Stretching zero-point energy of vinylcyclopropane

Consider the 8 bonds to hydrogen of vinylcyclopropane (SMILES C=CC1CC1), with the dihedral H–C–C–C near 135°, leaving out all other motion: 1 is C–H (1.098 Å, a = 1.93 Å⁻¹); 2 is C–H (1.093 Å, a = 1.92 Å⁻¹); 3 is C–H (1.094 Å, a = 1.91 Å⁻¹); 4 is C–H (1.097 Å, a = 1.95 Å⁻¹); 5 is C–H (1.093 Å, a = 1.93 Å⁻¹); 6 is C–H (1.094 Å, a = 1.94 Å⁻¹); 7 is C–H (1.094 Å, a = 1.94 Å⁻¹); 8 is C–H (1.094 Å, a = 1.93 Å⁻¹). With Δrᵢ a bond's extension and aᵢ its Morse parameter, let xᵢ = aᵢΔrᵢ ∈ ℝ, pᵢ = −i∂/∂xᵢ and yᵢ = 1 − exp(−xᵢ). Wilson's kinetic matrix and B3LYP/def2-SVP force constants, rounded and without couplings under 0.4%, give symmetric matrices g and f. In cm⁻¹, H = p·gp + y·fy, with

p·gp = 67.5(p₁² + p₅² + p₈²) + 66.8p₂² + 66.1p₃² + 68.9p₄² + 68.2(p₆² + p₇²) − 4.6p₂p₃ − 4.3p₅p₆ − 4.4p₇p₈,
y·fy = 36500y₁² + 38300y₂² + 38500y₃² + 35600y₄² + 37600y₅² + 37000y₆² + 36900y₇² + 37400y₈².

Bound its lowest eigenvalue E. All claims are about this model, not about experiment.

Bounds, including any figure marked "at least", are rounded outwards (lower ones down, upper ones up); within lower bounds, ε and d·η/2 are rounded up, and the bonds' energies down. The percentages below come from the printed numbers.

Uncoupled, each bond would be a Morse oscillator with energy √(gᵢᵢfᵢᵢ) − gᵢᵢ/4, in all 1552.759 + 1582.812 + 1578.734 + 1548.930 + 1576.235 + 1571.471 + 1569.323 + 1571.993 = 12552.257. Since |2gᵢⱼpᵢpⱼ| ≤ ε(gᵢᵢpᵢ² + gⱼⱼpⱼ²) for ε = |gᵢⱼ|/√(gᵢᵢgⱼⱼ), and likewise for f, paying for the cross terms leaves the shares (1, 0.965, 0.965, 1, 0.968, 0.968, 0.967, 0.967) of the gᵢᵢ and (1, 1, 1, 1, 1, 1, 1, 1) of the fᵢᵢ. So E ≥ 1552.75 + 1555.15 + 1551.14 + 1548.92 + 1551.07 + 1546.39 + 1543.49 + 1546.11 = 12395.02, and with one quantum in bond 7 the next level is at least 15383.07.

Completing a square with any vector field F(x) gives p·gp ≥ div F − F·g⁻¹F. Take F = N(y − η) for a matrix N with diagonal d, so that div F = Σdᵢ(1 − yᵢ), and put η = f⁻¹d/2. What remains is a quadratic form, and

E ≥ tr N − d·η/2 whenever f − Nᵀg⁻¹N ⪰ 0.

For N = diag(1569.6, 1571.6, 1567.3, 1566.1, 1567.7, 1563.1, 1560.4, 1562.9) that matrix has the pivots 1.57, 1280, 4.61, 2.48, 1150, 0.759, 1160, 1.82, and E ≥ 12528.7 − 131.85. The choice N = √(gf) makes the matrix vanish. Its trace is half the sum of the harmonic frequencies 3123.3, 3130.6, 3132.3, 3138.8, 3139.3, 3226.4, 3231.9, 3249.8, which before their rounding is at least 12686.1359. It has d = (1569.63, 1599.27, 1595.02, 1566.15, 1592.91, 1588.32, 1586.16, 1588.66) and η = (0.0215, 0.0209, 0.0207, 0.0220, 0.0212, 0.0215, 0.0215, 0.0212), whose unrounded values give d·η/2 ≤ 135.1477.

From above, take the product of exp(−bᵢ(1 − mᵢ)xᵢ + bᵢyᵢ), with b = (23.25, 23.94, 24.13, 22.73, 23.6, 23.29, 23.26, 23.54) and means ⟨y⟩ = m = (0.0215, 0.0209, 0.0207, 0.022, 0.0212, 0.0215, 0.0215, 0.0212). Its energy is 6207.98 (kinetic) + 6209.08 (variances) + 135.20 (m·fm). Ritz's method multiplies it by polynomials in y. Each distance below is to the best opposite bound, 12550.997535 or 12550.997536, relative to the anharmonic correction 135.1477.

method | bound | distance | time
N diagonal | ≥ 12396.85 | 114% | 40 ms
N on bonds that meet (14 entries) | ≥ 12550.9882 | 0.0069% | 40 ms
N full (64 entries) | ≥ 12550.9882 | 0.0069% | 9 ms
degree 0 (1 function) | ≤ 12552.3 | 0.96% | 40 ms
degree 2 (45 functions) | ≤ 12551.016 | 0.014% | 50 ms
degree 4 (495 functions) | ≤ 12550.997554 | 1.4×10⁻⁵% | 70 ms
degree 6 (3003 functions) | ≤ 12550.997536 | 7.4×10⁻⁷% | 100 ms

Temple's inequality, with the variance 0.001174 at degree 6 and the next level's bound 15383.07, gives E ≥ 12550.997535. That beats the full N. So 12550.997535 ≤ E ≤ 12550.997536 for vinylcyclopropane, and the uncoupled value is too high by at least 1.2.

Forcing some entries of N to zero, and maximizing its trace again, shows what the 5 kinds of pair with the largest |NᵢⱼNⱼᵢ| are worth; the loss is the fall in the lower bound. Couplings are relative to the geometric mean of the diagonal, and the correlation of the y's is the Ritz state's.

pairs | bonds | in g | in f | correlation | loss
(2,3) | C–H, C–H | −0.035 | 0 | −0.017 | 54
(7,8) | C–H, C–H | −0.032 | 0 | −0.016 | 50
(5,6) | C–H, C–H | −0.032 | 0 | −0.016 | 49
(1,2) | C–H, C–H | 0 | 0 | 0.000 | <0.3
(1,3) | C–H, C–H | 0 | 0 | 0.000 | <0.3

For other masses, recalculate the full N, and the Ritz value at degree 6 with b and m adapted to the new g. A deuteron on bond 1 makes g₁₁ = 36.37 and 12141.311 ≤ E ≤ 12141.321. A deuteron on bond 2 makes g₂₂ = 35.99 and 12132.967 ≤ E ≤ 12132.979. A deuteron on bond 3 makes g₃₃ = 35.61 and 12133.972 ≤ E ≤ 12133.983. A deuteron on bond 4 makes g₄₄ = 37.12 and 12142.331 ≤ E ≤ 12142.341. A deuteron on bond 5 makes g₅₅ = 36.37 and 12134.841 ≤ E ≤ 12134.852. A deuteron on bond 6 makes g₆₆ = 36.75 and 12136.187 ≤ E ≤ 12136.198. A deuteron on bond 7 makes g₇₇ = 36.75 and 12136.748 ≤ E ≤ 12136.759. A deuteron on bond 8 makes g₈₈ = 36.37 and 12135.959 ≤ E ≤ 12135.971. In this model deuterium therefore prefers bond 2 (C–H), by at least 0.99 cm⁻¹.

Gaps and ratios use the printed bounds unless stated. Intermediate decimals and uncertified values are each rounded from full precision. The final lower bound is from Temple's inequality.